Temple–Kato bounds from the top down for a three-term power-law potential in three dimensions

(a) A particle in three dimensions has H = −∇² + V with V = r²/5 − 6/r + 6/r² (ħ²/2m = 1). E₀ < E₁ < … are its levels among radial states. Starting from a crude lower bound on E₂, enclose E₁ and then E₀.
(b) As in (a), with V = r² − 6/r + 6/r².

Bounds are rounded outwards (lower ones down, upper ones up), and energy variances are rounded up. Gaps and percentages come from the rounded numbers as printed.

(a) Here ∇²ψ = ψ″ + 2ψ′/r, with weight r².

The isotonic potential V₀ = 49r²/256 + 65/(64r²) has levels eₙ = (7/16)(4n + 17/4). Since
  r²(V − V₀ + 11/6) = 11r⁴/1280 + 11r²/6 − 6r + 319/64 = (576/319)(r − 319/192)² + 11r⁴/1280 + 53r²/1914 ≥ 0
min–max gives E₂ ≥ 343/64 − 11/6 = 677/192 > 7/2.

Write η for a state's mean energy and σ² for its variance. For χ = (r − 2)φ with φ = r³ e^(−2r), (H − 2)χ = (r³/5 − 2r²/5 − 6r + 26 − 34/r + 12/r²)φ. Averaging over the normalized φ², ⟨rⁿ⁺¹⟩/⟨rⁿ⟩ = (n + 9)/4, so ⟨1/r⁴⟩ = 16/105, ⟨1/r³⟩ = 4/21, ⟨1/r²⟩ = 2/7, ⟨1/r⟩ = 1/2, ⟨r⟩ = 9/4, ⟨r²⟩ = 45/8, ⟨r³⟩ = 495/32, ⟨r⁴⟩ = 1485/32, ⟨r⁵⟩ = 19305/128 and ⟨r⁶⟩ = 135135/256. Then
  ‖χ‖² = ⟨r² − 4r + 4⟩ = 45/8 − 9 + 4 = 5/8
  (χ, (H − 2)χ) = ⟨r⁴/5 − 4r³/5 − 26r²/5 + 38r − 86 + 80/r − 24/r²⟩ = 297/32 − 99/8 − 117/4 + 171/2 − 86 + 40 − 48/7 = 67/224
  ‖(H − 2)χ‖² = ⟨r⁶/25 − 4r⁵/25 − 56r⁴/25 + 76r³/5 + 8r²/5 − 280r + 5372/5 − 1912/r + 1780/r² − 816/r³ + 144/r⁴⟩ = 27027/1280 − 3861/160 − 2079/20 + 1881/8 + 9 − 630 + 5372/5 − 956 + 3560/7 − 1088/7 + 768/35 = 5773/8960
so η₁ = 2 + (67/224)/(5/8) = 347/140 and σ₁² = (5773/8960)/(5/8) − (67/140)² < 0.802. As (H − E₁)(H − 7/2) ≥ 0, E₁ ≥ 347/140 − 0.802/(7/2 − 347/140) > 1.693.

Now E₁ ≥ 5/3 serves in Temple's inequality for the lowest level. For ψ = (1 + 2r)φ with φ = r² e^(−2r), Hψ = (2r³/5 + r²/5 − 8r + 16 − 6/r)φ. Averaging over the normalized φ², ⟨rⁿ⁺¹⟩/⟨rⁿ⟩ = (n + 7)/4, so ⟨1/r²⟩ = 8/15, ⟨1/r⟩ = 2/3, ⟨r⟩ = 7/4, ⟨r²⟩ = 7/2, ⟨r³⟩ = 63/8, ⟨r⁴⟩ = 315/16, ⟨r⁵⟩ = 3465/64 and ⟨r⁶⟩ = 10395/64. Then
  ‖ψ‖² = ⟨4r² + 4r + 1⟩ = 14 + 7 + 1 = 22
  (ψ, Hψ) = ⟨4r⁴/5 + 4r³/5 − 79r²/5 + 24r + 4 − 6/r⟩ = 63/4 + 63/10 − 553/10 + 42 + 4 − 4 = 35/4
  ‖Hψ‖² = ⟨4r⁶/25 + 4r⁵/25 − 159r⁴/25 + 48r³/5 + 328r²/5 − 1292r/5 + 352 − 192/r + 36/r²⟩ = 2079/80 + 693/80 − 10017/80 + 378/5 + 1148/5 − 2261/5 + 352 − 128 + 96/5 = 451/80
so η = (35/4)/22 = 35/88 and σ² = (451/80)/22 − (35/88)² < 0.0981. Thus E₀ ≥ 35/88 − 0.0981/(5/3 − 35/88) > 0.320.

Since E₀ ≤ 35/88, also (H − 35/88)(H − E₁) ≥ 0, and χ gives Kato's E₁ ≤ 347/140 + 0.802/(347/140 − 35/88) < 2.864.

So 0.320 ≤ E₀ ≤ 0.398, a gap of 6.1% of the zero-point energy (1.27). Numerically (uncertified) E₀ ≈ 0.3746. On the same scale the lower bound misses it by 4.3%, and the upper by 1.8%. The interval 1.693 ≤ E₁ ≤ 2.864, around the numerical 2.4720, is 56% of the numerical spacing.

(b) The isotonic potential V₀ = r² + 2/r² has levels eₙ = 4n + 5. Since
  r²(V − V₀ + 9/4) = 9r²/4 − 6r + 4 = (9/4)(r − 4/3)² ≥ 0
min–max gives E₂ ≥ 13 − 9/4 = 43/4.

For χ = (r − 3/2)φ with φ = r⁴ e^(−3r), (H − 8)χ = (r³ − 3r²/2 − 17r + 111/2 − 60/r + 21/r²)φ. Averaging over the normalized φ², ⟨rⁿ⁺¹⟩/⟨rⁿ⟩ = (n + 11)/6, so ⟨1/r⁴⟩ = 9/35, ⟨1/r³⟩ = 3/10, ⟨1/r²⟩ = 2/5, ⟨1/r⟩ = 3/5, ⟨r⟩ = 11/6, ⟨r²⟩ = 11/3, ⟨r³⟩ = 143/18, ⟨r⁴⟩ = 1001/54, ⟨r⁵⟩ = 5005/108 and ⟨r⁶⟩ = 10010/81. Then
  ‖χ‖² = ⟨r² − 3r + 9/4⟩ = 11/3 − 11/2 + 9/4 = 5/12
  (χ, (H − 8)χ) = ⟨r⁴ − 3r³ − 59r²/4 + 81r − 573/4 + 111/r − 63/(2r²)⟩ = 1001/54 − 143/6 − 649/12 + 297/2 − 573/4 + 333/5 − 63/5 = −7/54
  ‖(H − 8)χ‖² = ⟨r⁶ − 3r⁵ − 127r⁴/4 + 162r³ + 5r²/2 − 1665r + 20229/4 − 7374/r + 5931/r² − 2520/r³ + 441/r⁴⟩ = 10010/81 − 5005/36 − 127127/216 + 1287 + 55/6 − 6105/2 + 20229/4 − 22122/5 + 11862/5 − 756 + 567/5 = 7511/3240
so η₁ = 8 + (−7/54)/(5/12) = 346/45 and σ₁² = (7511/3240)/(5/12) − (14/45)² < 5.47. As (H − E₁)(H − 43/4) ≥ 0, E₁ ≥ 346/45 − 5.47/(43/4 − 346/45) > 5.90.

Now E₁ ≥ 29/5 serves in Temple's inequality for the lowest level. For ψ = (1 + 12r)φ with φ = r² e^(−3r), (H − 3)ψ = (12r³ + r² − 144r + 204 − 60/r)φ. Averaging over the normalized φ², ⟨rⁿ⁺¹⟩/⟨rⁿ⟩ = (n + 7)/6, so ⟨1/r²⟩ = 6/5, ⟨1/r⟩ = 1, ⟨r⟩ = 7/6, ⟨r²⟩ = 14/9, ⟨r³⟩ = 7/3, ⟨r⁴⟩ = 35/9, ⟨r⁵⟩ = 385/54 and ⟨r⁶⟩ = 385/27. Then
  ‖ψ‖² = ⟨144r² + 24r + 1⟩ = 224 + 28 + 1 = 253
  (ψ, (H − 3)ψ) = ⟨144r⁴ + 24r³ − 1727r² + 2304r − 516 − 60/r⟩ = 560 + 56 − 24178/9 + 2688 − 516 − 60 = 374/9
  ‖(H − 3)ψ‖² = ⟨144r⁶ + 24r⁵ − 3455r⁴ + 4608r³ + 19704r² − 58872r + 58896 − 24480/r + 3600/r²⟩ = 6160/3 + 1540/9 − 120925/9 + 10752 + 91952/3 − 68684 + 58896 − 24480 + 4320 = 243
so η = 3 + (374/9)/253 = 655/207 and σ² = 243/253 − (34/207)² < 0.934. Thus E₀ ≥ 655/207 − 0.934/(29/5 − 655/207) > 2.80.

Since E₀ ≤ 655/207, also (H − 655/207)(H − E₁) ≥ 0, and χ gives Kato's E₁ ≤ 346/45 + 5.47/(346/45 − 655/207) < 8.90.

So 2.80 ≤ E₀ ≤ 3.17, a gap of 15% of the zero-point energy (2.47). Numerically (uncertified) E₀ ≈ 3.072. On the same scale the lower bound misses it by 11%, and the upper by 4.0%. The interval 5.90 ≤ E₁ ≤ 8.90, around the numerical 7.449, is 69% of the numerical spacing.